Boundary terms in a cluster bound for the Hubbard model on a chain with four-rings and four sites per cell at n = 1

Spin-½ electrons move on an infinite one-dimensional lattice with sites A, B, C and D in each cell. Each cell's bonds, with the far end's cell offset in brackets, are of five types:
  α: A–C
  β: A–D
  γ: B–C
  δ: A–B(1), B–A(1)
  ζ: B–B(1)
Coordination numbers are 4 for A, 5 for B, 2 for C, and 1 for D.

  H = −Σ_bonds t T_ij + Σ_sites (U/2) q_i²,

with T_ij = Σ_σ (c†_iσ c_jσ + h.c.) and q_i = n_i − 1. Here t = 1 and U = 3. There is n = 1 electron per site, and e is the ground-state energy per site.

Take the clusters I = A0 B0 C0 D0 A1 and II = B0 A1 B1 C1 B2, with sites numbered 1 to 5 in that order. Sites are named by position, so B1 is site B of cell 1. Which equalities between the means of equivalent operators raise their lower bound on e most, starting from equal weights?

Bounds are rounded outwards (lower ones down, upper ones up). Gaps and percentages come from the printed numbers.

Averaging a ground state over the lattice's symmetries keeps its energy and gives equivalent terms equal means. So if a cluster operator h has the same total coefficient, for each type of term, as one cell of H, then 4e = ⟨h⟩, which is at least the lowest level λ of h over all sectors of particle number and Sᶻ. Particle–hole symmetry makes a chemical potential unnecessary. A cluster's means refer to the lowest state of h, or to a mixture if there are several. Cluster I has the bonds α 13, β 14, γ 23, δ 25. Cluster II has the bonds α 24, γ 34, δ 12 25, ζ 13 35. Equal weights on all their symmetric copies give
  h on I = −(2/3)(T_13 + T_23) − (T_14 + T_25) + 0.6(q_1² + q_2² + q_5²) + q_3² + 1.5 q_4²,
  h on II = −(1/3)(T_24 + T_34) − 0.5(T_12 + T_13 + T_25 + T_35) + 0.3(q_1² + q_2² + q_3² + q_5²) + 0.5 q_4²,
and, adding the two λ, e ≥ −1.2418. The largest sector has 100 states. Some of the means that should agree are (uncertified)
  q_1² in I 0.318, q_5² in I 0.349, q_2² in II 0.284;
  q_2² in I 0.380, q_1² in II 0.257, q_3² in II 0.284;
  q_3² in I 0.199, q_4² in II 0.096;
  T_13 in I 0.857, T_24 in II 0.508;
  T_23 in I 0.748, T_34 in II 0.508;
  T_25 in I 1.760, T_12 in II 0.905.

Upper bounds come from trial states. Uncorrelated sites, filled at random so as to minimize just the on-site terms, have energy 0. A Hartree–Fock state in a doubled cell (local spins up to 0.41, hardly any net spin) gives e ≤ −0.7238. Matrix-product states of bond dimension 16, 40 and 100 give e ≤ −0.7588, −0.7867 and −0.7957. A gap is the distance from a lower bound to −0.7957, relative to the energy 0.7957 gained over the uncorrelated sites.

If operators F and G are equivalent in the lattice, a multiple of F − G may be added to h, and the best one forces ⟨F⟩ = ⟨G⟩. Below, operators are averaged over the permutations generated by (1 5) in II. We write S_i for the spin at i, X_ij = Σ_σ (c†_iσ c_jσ + h.c.)(n_i,−σ − ½), Y_ij = Σ_σ (c†_iσ c_jσ + h.c.)(n_i,−σ − n_j,−σ)² and S_ij = ½ c†_i σ c_j + h.c. (σ being the Pauli matrices). For the five types of operator whose means disagree most, among simple ones on up to three orbitals, imposing just the most violated relation gives
  T_25 in I − T_12 in II, with mean 0.855: e ≥ −1.1868;
  Y_25 in I − Y_12 in II, with mean 0.808: e ≥ −1.1972;
  S_4·S_23 in II − S_3·S_12 in I, with mean 0.426: e ≥ −1.2364;
  T_13 in I − T_24 in II, with mean 0.349: e ≥ −1.2396;
  q_2² T_13 in I − q_3² T_24 in II, with mean 0.242: e ≥ −1.2371.
Each step below makes such trials and keeps the best, reoptimizing all coefficients. An arrow is a translation, and ~ another symmetry.
step | F | G | their sites | ⟨F⟩, ⟨G⟩ before | both after | lower bound | its rise as a share of the starting gap
1 | T_25 in I | T_12 in II | B0 A1 → B0 A1 | 1.760, 0.905 | 1.226 | −1.1868 | 12%
2 | q_2² T_13 in I | q_3² T_24 in II | B0 A0 C0 → B1 A1 C1 | 0.248, −0.125 | 0.140 | −1.1673 | 4.4%
3 | T_23 in I | T_34 in II | B0 C0 → B1 C1 | 1.295, 0.315 | 1.101 | −1.1549 | 2.8%
4 | q_2² in II | q_5² in I | A1 → A1 | 0.416, 0.166 | 0.335 | −1.1222 | 7.3%
5 | T_13 in I | T_24 in II | A0 C0 → A1 C1 | 0.588, 0.196 | 0.355 | −1.1118 | 2.3%
6 | X_32 in II | X_21 in I | B1 A1 → B0 A0 | 0.162, 0.034 | 0.066 | −1.1039 | 1.8%
7 | q_2² in II | q_1² in I | A1 → A0 | 0.349, 0.282 | 0.313 | −1.1009 | 0.7%
8 | q_3² in II | q_1² in II | B1 → B0 | 0.299, 0.222 | 0.234 | −1.0985 | 0.5%
9 | Y_34 in II | Y_23 in I | B1 C1 → B0 C0 | 1.171, 1.056 | 1.045 | −1.0955 | 0.7%

At step 4 the largest mismatch, 0.407 between T_13 in I and T_24 in II, would have gained 0.0102, against 0.0327 for the one kept. Steps 2, 6 and 9 bring in operators that h did not contain. Rounded to three decimals, the final certificate adds to h
  0.666(T_25 in I − T_12 in II) + 0.103(q_2² T_13 in I − q_3² T_24 in II) + 0.348(T_23 in I − T_34 in II) + 0.682(q_2² in II − q_5² in I) + 0.318(T_13 in I − T_24 in II) + 0.557(X_32 in II − X_21 in I) + 0.377(q_2² in II − q_1² in I) + 0.385(q_3² in II − q_1² in II) + 0.19(Y_34 in II − Y_23 in I).
With 0, 1, 2, … electrons the lowest levels are about 3.24, 1.17, −0.06, −1.24, −2.077, −2.077, −2.077, −1.24, −0.06, 1.17, 3.24 on I; 2.76, 0.12, −1.93, −2.23, −2.305, −2.305, −2.305, −2.23, −1.93, 0.12, 2.76 on II. The proved minima give e ≥ [−2.0769 − 2.3053]/4 ≥ −1.0956. A separate certificate, not shown, has less rounded coefficients, and its own minima over all particle numbers give −1.0955.

Optimizing the weights of H's terms imposes 8 relations and gives −1.1177. Whole families, with P_ij = c†_i↑ c†_i↓ c_j↓ c_j↑ + h.c. and R_kij = c†_k↑ c†_k↓ (c_i↓ c_j↑ + c_j↓ c_i↑) + h.c., add to that:
family | more relations | lower bound | share of that gap closed
+ X_ij | 2 | −1.0934 | 7.5%
+ S_i·S_j | 4 | −1.1050 | 3.9%
+ S_k·S_ij | 1 | −1.1067 | 3.4%
+ Y_ij | 3 | −1.1072 | 3.3%
+ P_ij | 4 | −1.1077 | 3.1%
+ q_k² T_ij | 2 | −1.1080 | 3.0%
+ q_i² q_j² | 4 | −1.1086 | 2.8%
+ q_i q_j | 4 | −1.1098 | 2.5%
+ q_k² S_i·S_j | 3 | −1.1136 | 1.3%
+ R_kij | 1 | −1.1169 | 0.2%
+ q_k T_ij | 1 | −1.1171 | 0.2%
+ the families on up to two orbitals together | 21 | −1.0855 | 10%
+ the families on up to three orbitals together | 29 | −1.0846 | 10%
The first eight families' largest mismatches at the optimized weights are X_32 in II 0.222 against X_21 in I −0.002; S_1·S_3 in I −0.026 against S_2·S_4 in II −0.171; S_4·S_23 in II 0.215 against S_3·S_12 in I −0.095; Y_34 in II 1.189 against Y_23 in I 1.005; P_12 in I −0.002 against P_23 in II −0.040; q_2² T_13 in I 0.087 against q_3² T_24 in II −0.042; q_3² q_4² in II 0.151 against q_2² q_3² in I 0.115; q_1 q_2 in I −0.002 against q_2 q_3 in II −0.040.
The last row took 3 s from a warm start, and the nine chosen relations reach 93% of its gain over their starting point.

The gap 0.2889 of the best bound splits among the terms of H by the difference of their uncertified means:
term | coefficient per site | mean in the bound | in the best trial state | part of the gap
q_i² on A | 0.375 | 0.3258 | 0.3135 | −0.005
q_i² on B | 0.375 | 0.2699 | 0.3152 | 0.017
q_i² on C | 0.375 | 0.1887 | 0.2434 | 0.021
q_i² on D | 0.375 | 0.3098 | 0.1984 | −0.042
T_ij on α bonds | −0.25 | 0.3463 | 0.6805 | −0.084
T_ij on β bonds | −0.25 | 1.8112 | 1.3251 | 0.122
T_ij on γ bonds | −0.25 | 1.1663 | 1.1679 | −0.0004
T_ij on δ bonds | −0.5 | 1.1758 | 0.5726 | 0.302
T_ij on ζ bonds | −0.25 | 0.3041 | 0.4703 | −0.042

Result: −1.0846 ≤ e ≤ −0.7957, a gap of 36%. The lower bound comes from adding the families on up to three orbitals together, by a separate certificate that is not shown. The best mean-field energy found, −0.7238, is too high by 0.0719 to 0.3608.